Two-electron density-matrix bounds for OF at 1.9 Å, (11e, 7o)

The bond is stretched from 1.32 to 1.9 Å. H is the Coulomb Hamiltonian of 11 electrons in the 7 natural orbitals of a ²B₁ CASSCF/STO-3G solution, with 3 inner orbitals (2 a₁, 1 b₂) kept full. This finite model is defined by its integrals in double precision, and its lower bounds say nothing about the continuum.

Orbitals (C2v labels; main atomic weights):
1 (a₁): mainly s (σ); F 2s 70%, O 2s 30%
2 (a₁): mainly s (σ); O 2s 69%, F 2s 30%
3 (b₂): π*; O 2p 54%, F 2p 46%
4 (b₁): F 2pπ
5 (a₁): σ; F 2p 51%, O 2p 48%
6 (b₁): O 2pπ
7 (a₁): σ*; O 2p 51%, F 2p 48%

The determinant Φ with occupations |2222210⟩ and unpaired spins up lies at −171.6118 hartree. E is H's lowest doublet eigenvalue, in millihartree (mEh) from there, and −E will be called the correlation energy. How closely does each positivity condition bound E, and what does it forbid?

Energy bounds are rounded outwards (lower ones down, upper ones up). The gaps and percentages that follow come from the printed numbers, and are rounded up where marked ≤ and down where marked ≥.

⟨H⟩ is linear in the one- and two-electron density matrices (the moments), so its minimum under conditions that every state obeys is a lower bound, here certified in interval arithmetic. The minimizing moments are called the optimum. With annihilators a, occupations n = a†a and their total N, ⟨B†B⟩ ≥ 0 for any linear combination B of monomials aa (D), a†a† (Q) or a†a (G). For aaa (T1) or a†aa (T2), the three-electron terms cancel in ⟨B†B + BB†⟩ ≥ 0. With S_z = S = 1/2, the sum rules are ⟨X(N↑ − 6)⟩ = ⟨X(N↓ − 5)⟩ = ⟨XS₊⟩ = 0 for X = 1 or a†a. They fix 15 ↑↑, 30 ↑↓ and 10 ↓↓ electron pairs, and 0, 2 and 1 hole pairs. The 595 distinct moments fill blocks of these sizes.
operators | A₁ | A₂ | B₁ | B₂
D, Q, ΔS_z = 0 | 21 | 4 | 16 | 8
D, Q, ΔS_z = ±1 | 7 | 2 | 8 | 4
G, ΔS_z = 0 | 42 | 8 | 32 | 16
G, ΔS_z = ±1 | 21 | 4 | 16 | 8
T1, ΔS_z = ±1/2 | 48 | 24 | 48 | 27
T1, ΔS_z = ±3/2 | 8 | 8 | 12 | 7
T2, ΔS_z = ±1/2 | 172 | 72 | 158 | 88
T2, ΔS_z = ±3/2 | 48 | 24 | 48 | 27

H couples Φ by V = 318 mEh to a function with occupations |2222012⟩ that lies Δ = 383 above it, so those two alone reach about Δ/2 − √(V² + Δ²/4) = −180. Full CI (36 ²B₁ functions) gives a state Ψ with the leading weights |2222210⟩ 0.678, |2222012⟩ 0.213, |2222111⟩ 0.104, |2221121⟩ 0.0016, |2221022⟩ 0.00067, |2202212⟩ 0.00051 and occupations 2.000, 1.999, 1.999, 1.997, 1.466, 1.003, 0.536. Ψ proves E ≤ −195.3567 and is numerically exact, so a lower bound's gap to that is its own slack. Among cheaper upper bounds, CISD (26 functions) gives −194.95, with excitations counted by orbital occupations.

In the ladder, Pauli caps each spin orbital at one electron. An eigenvalue is the least value of a condition's mean square over B with coefficients of norm 1, and the last column has those below −10⁻⁵ of the next two conditions, at each optimum.
conditions | E ≥ | gap | gap over −E | seconds | eigenvalues
D | −17897 | 17701.6433 | 9061% | 0.2 | Q −4.5, G −25
D+Pauli | −13472 | 13276.6433 | 6796% | 0.2 | Q −1.0, G −8.5
DQ | −410 | 214.6433 | 110% | 0.2 | G −0.45, T1 −0.46
DG | −285.3 | 89.9433 | 46% | 0.2 | Q −0.30, T1 −0.15
DQG | −195.576 | 0.2193 | 0.11% | 0.3 | T1 −0.00045, T2 −0.00097
DQG+T1 | −195.5504 | 0.1937 | 0.099% | 0.5 | T2 −0.00055
DQG+T2 | −195.3568 | 0.0001 | ≤ 0.000052% | 2.5 | –
DQG+T1+T2 | −195.3568 | 0.0001 | ≤ 0.000052% | 2.8 | –

D alone lets orbital 2 [mainly s (σ)] hold 5.33 electrons, and Pauli closes 25% of the D gap.

The D+Pauli optimum violates Q, for example on orbitals 1 [mainly s (σ)] and 4 [F 2pπ]. For B = a†₁↑a†₄↑, B†B = (1−n₁↑)(1−n₄↑) = 1 − n₁↑ − n₄↑ + n₁↑n₄↑ has the rounded mean 0.000 in Ψ, but −1.000 in that optimum. In all, Q closes 98% of the D+Pauli gap. Imposing this inequality alone gives E ≥ −13432, or 0.3% of the gain from Q. All of Q on these 2 orbitals gives E ≥ −12884, or 4.5% of that gain.

The DQ optimum violates G, for example on orbitals 5 [σ], 6 [O 2pπ] and 7 [σ*]. Take B₁ = a†₇↑a₅↑, B₂ = n₆↓ and B₃ = a†₅↓a₇↓.
rounded mean of | Ψ | DQ
B₁†B₁ = n₅↑(1−n₇↑) = n₅↑ − n₅↑n₇↑ | 0.696 | 0.642
B₂†B₂ = n₆↓ | 0.072 | 0.463
B₃†B₃ = (1−n₅↓)n₇↓ = n₇↓ − n₅↓n₇↓ | 0.231 | 0.343
B₁†B₂ = n₆↓a†₅↑a₇↑ | 0.001 | 0.227
B₁†B₃ = a†₅↑a₇↑a†₅↓a₇↓ = a†₅↑a†₅↓a₇↓a₇↑ | −0.380 | −0.471
B₂†B₃ = n₆↓a†₅↓a₇↓ | 0.001 | 0.230
For B = B₁ − B₂ + B₃, the last column gives ⟨B†B⟩ = 0.642 + 0.463 + 0.343 − 2×0.227 − 2×0.471 − 2×0.230 = −0.408, against 0.235 in Ψ. In all, G closes 99.9% of the DQ gap. Imposing this 3×3 block alone gives E ≥ −407, or 1.4% of the gain from G. All of G on these 3 orbitals gives E ≥ −313.2, or 45% of that gain.

The DG optimum violates Q, for example on orbital 4 [F 2pπ]. For B = a†₄↑a†₄↓, B†B = (1−n₄↑)(1−n₄↓) = 1 − n₄↑ − n₄↓ + n₄↑n₄↓ has the rounded mean 0.000 in Ψ, but −0.105 in that optimum. In all, Q closes 99.8% of the DG gap. Imposing this inequality alone gives E ≥ −272.6, or 14% of the gain from Q.

The DQG optimum violates T1, for example on orbitals 5 [σ], 6 [O 2pπ] and 7 [σ*]. Take B₁ = a₇↓a₇↑a₆↓, B₂ = a₆↓a₅↓a₅↑ and B₃ = a₇↓a₆↓a₅↑ (braces are anticommutators).
rounded mean of | Ψ | DQG
{B₁†, B₁} = n₆↓n₇↑n₇↓ + (1−n₆↓)(1−n₇↑)(1−n₇↓) = 1 − n₆↓ − n₇↑ − n₇↓ + n₆↓n₇↑ + n₆↓n₇↓ + n₇↑n₇↓ | 0.67908 | 0.67893
{B₂†, B₂} = n₅↑n₅↓n₆↓ + (1−n₅↑)(1−n₅↓)(1−n₆↓) | 0.21383 | 0.21334
{B₃†, B₃} = n₅↑n₆↓n₇↓ + (1−n₅↑)(1−n₆↓)(1−n₇↓) | 0.01893 | 0.01926
{B₁†, B₂} = [n₆↓ + (1−n₆↓)]a†₇↑a†₇↓a₅↓a₅↑ = a†₇↑a†₇↓a₅↓a₅↑ | −0.38002 | −0.37923
{B₁†, B₃} = −[n₆↓n₇↓ − (1−n₆↓)(1−n₇↓)]a†₇↑a₅↑ = (1 − n₆↓ − n₇↓)a†₇↑a₅↑ | −0.11211 | −0.11163
{B₂†, B₃} = −[n₅↑n₆↓ − (1−n₅↑)(1−n₆↓)]a†₅↓a₇↓ = (1 − n₅↑ − n₆↓)a†₅↓a₇↓ | 0.06208 | 0.06106
For B = 4B₁ + 5B₂ + 7B₃, the last column gives ⟨B†B + BB†⟩ = 16×0.67893 + 25×0.21334 + 49×0.01926 − 40×0.37923 − 56×0.11163 + 70×0.06106 = −0.00616, against 0.00524 in Ψ. In all, T1 closes 12% of the DQG gap. Imposing this 3×3 block alone gives E ≥ −195.574, or 7.8% of the gain from T1. All of T1 on these 3 orbitals gives E ≥ −195.568, or 31% of that gain.

The DQG optimum violates T2, for example on orbitals 4 [F 2pπ], 5 [σ] and 7 [σ*]. Take B₁ = a†₇↑a₅↓a₄↓, B₂ = a†₅↑a₇↓a₄↓ and B₃ = a†₅↑a₅↓a₄↓.
rounded mean of | Ψ | DQG
{B₁†, B₁} = n₄↓n₅↓(1−n₇↑) + (1−n₄↓)(1−n₅↓)n₇↑ = n₇↑ + n₄↓n₅↓ − n₄↓n₇↑ − n₅↓n₇↑ | 0.67904 | 0.67854
{B₂†, B₂} = n₄↓(1−n₅↑)n₇↓ + (1−n₄↓)n₅↑(1−n₇↓) | 0.21380 | 0.21299
{B₃†, B₃} = n₄↓(1−n₅↑)n₅↓ + (1−n₄↓)n₅↑(1−n₅↓) | 0.01889 | 0.01888
{B₁†, B₂} = −[n₄↓ + (1−n₄↓)]a†₅↑a†₅↓a₇↓a₇↑ = −a†₅↑a†₅↓a₇↓a₇↑ | 0.38002 | 0.37923
{B₁†, B₃} = −[n₄↓n₅↓ − (1−n₄↓)(1−n₅↓)]a†₅↑a₇↑ = (1 − n₄↓ − n₅↓)a†₅↑a₇↑ | 0.11209 | 0.11160
{B₂†, B₃} = [n₄↓(1−n₅↑) − (1−n₄↓)n₅↑]a†₇↓a₅↓ = (n₄↓ − n₅↑)a†₇↓a₅↓ | 0.06210 | 0.06109
For B = 3B₁ − 4B₂ − 5B₃, the last column gives ⟨B†B + BB†⟩ = 9×0.67854 + 16×0.21299 + 25×0.01888 − 24×0.37923 − 30×0.11160 + 40×0.06109 = −0.01922, against 0.00523 in Ψ. In all, T2 closes 99.95% of the DQG gap. Imposing this 3×3 block alone gives E ≥ −195.5240, or 24% of the gain from T2. All of T2 on these 3 orbitals gives E ≥ −195.5161, or 27% of that gain.

T2 closes 99.9% of the DQG+T1 gap. Its eigenvalue −0.00055 at that optimum belongs to B = 0.41 a†₅↑a₇↑a₅↓ + 0.32 a†₅↑a₇↓a₇↑ + 0.30 n₇↑a₅↓ + 0.26 n₄↓a₅↓ − 0.23 n₇↑a₇↓ + …

The optima's moments, here and above, are uncertified. In this selection, n with no arrow counts both spins, and S is an orbital's spin.
rounded mean of | Ψ | DQG+T1+T2 | DQG+T1 | DQG | DQ
n₁ | 2.000 | 2.000 | 2.000 | 2.000 | 2.000
n₂ | 1.999 | 1.999 | 1.999 | 1.999 | 1.996
n₃ | 1.999 | 1.999 | 1.999 | 1.999 | 2.000
n₄ | 1.997 | 1.997 | 1.995 | 1.994 | 1.526
n₅ | 1.466 | 1.466 | 1.468 | 1.468 | 1.320
n₆ | 1.003 | 1.003 | 1.004 | 1.004 | 1.454
n₇ | 0.536 | 0.536 | 0.536 | 0.536 | 0.704
a†₇↑a†₇↓a₅↓a₅↑ | −0.380 | −0.380 | −0.379 | −0.379 | −0.471
a†₇↑a†₇↓a₃↓a₃↑ | −0.019 | −0.019 | −0.018 | −0.018 | −0.009
a†₇↑a†₇↓a₂↓a₂↑ | −0.015 | −0.015 | −0.016 | −0.016 | −0.012
S₅·S₆ | −0.054 | −0.054 | −0.053 | −0.053 | 0.005
S₆·S₇ | −0.051 | −0.051 | −0.051 | −0.051 | 0.012

So −195.3568 ≤ E ≤ −195.3567. CISD provably holds at least 194.95/195.576 ≥ 99.6% of the correlation energy by DQG, and 194.95/195.3568 ≥ 99.7% by DQG+T1+T2.